Three charged spinless bosons on a sphere

Three charged spinless bosons move on a continuous sphere of radius R = 1 bohr. In units of R and ħ²/mR², and with angular momenta l, H = Σ½lᵢ² + ΣV over three pairs, with V = 1/r along the chord r. E is the lowest level of symmetry Sᵉ.

Bounds are rounded outwards (lower ones down, upper ones up); a tiny safety margin can shift even round values. Gaps come from the printed numbers.

Shells l = 0, 1, 2, 3, … have energies 0, 1, 3, 6, … This symmetry first occurs in the configuration s³, and has 1, 1, 1, 1, 1, 1, 1, … multiplets at kinetic energies 0, 2, 5, 6, 9, 10, 12, … So r ≤ 2 gives E ≥ 0 + 3 × 0.5 = 1.5.

In Legendre polynomials 1/r = ΣPₖ and r = 4/3 − (4/5)P₁ − (4/21)P₂ − … By exchange symmetry and angular momentum J, that state and the first of some other symmetries have these numbers of pairs.
pair | J | ⟨1/r⟩ = ⟨P₀⟩ + ⟨P₁⟩ + … | ⟨r⟩ | Sᵉ | P° | Dᵉ | F°
s², symmetric | 0 | 1 | 4/3 | 3 | 1 | 0 | 0
sp, symmetric | 1 | 1 + 1/3 = 4/3 | 16/15 | 0 | 2 | 2 | 0
p², symmetric | 2 | 1 + 0 + 1/25 = 26/25 | 232/175 | 0 | 0 | 1 | 3
For Sᵉ, first order is 0 + 1 × (3.0000), so E ≤ 3.001. Bazley's V ≥ Π(ΠV⁻¹Π)⁻¹Π, with Π projecting on this configuration, puts 1/⟨r⟩ for ⟨1/r⟩, giving 0 + 1 × (2.2500) ≈ 2.250, but the untouched levels start at 2, so only that much is proved.

Projecting V + c on all products under a kinetic cut leaves the others above cut − 3c. For example 1/(V + 14.1) ≈ 0.0665 − 0.00373P₁ − 0.00325P₂ − 0.00289P₃ − … Against Rayleigh–Ritz there, relative to the Coulomb shift 2.61:
cut | multiplets | c | lower | upper | gap | time
5 | 2 | 0.7 | 2.494 | 2.703 | 8.0% | 10 ms
12 | 6 | 3.1 | 2.559 | 2.630 | 2.7% | 30 ms
24 | 13 | 7.1 | 2.582 | 2.615 | 1.3% | 90 ms
45 | 27 | 14.1 | 2.591 | 2.611 | 0.77% | 0.70 s
At the last cut c = 0 would give 2.571. Altogether 2.591 ≤ E ≤ 2.611. In the trial state's main configurations, the projected (and trial) state has weight 0.913 (0.908) in s³, 0.077 (0.081) in sp², 0.004 (0.005) in sd² and 0.004 (0.005) in p²d, and its pairs average P₁ ≈ −0.166 (−0.170), P₂ ≈ −0.026 (−0.028) and P₃ ≈ −0.005 (−0.006).

The same method encloses those other symmetries' lowest levels.
symmetry | first in | first order | lowest level | against E
P° | s²p | 1 + 1 × (1.0000 + 2.6667) ≈ 4.667 | [4.086, 4.125] | 1.475 to 1.534 above
Dᵉ | sp² | 2 + 1 × (2.6667 + 1.0400) ≈ 5.707 | [4.941, 4.971] | 2.330 to 2.380 above
F° | p³ | 3 + 1 × (3.1200) ≈ 6.120 | [5.580, 5.602] | 2.969 to 3.011 above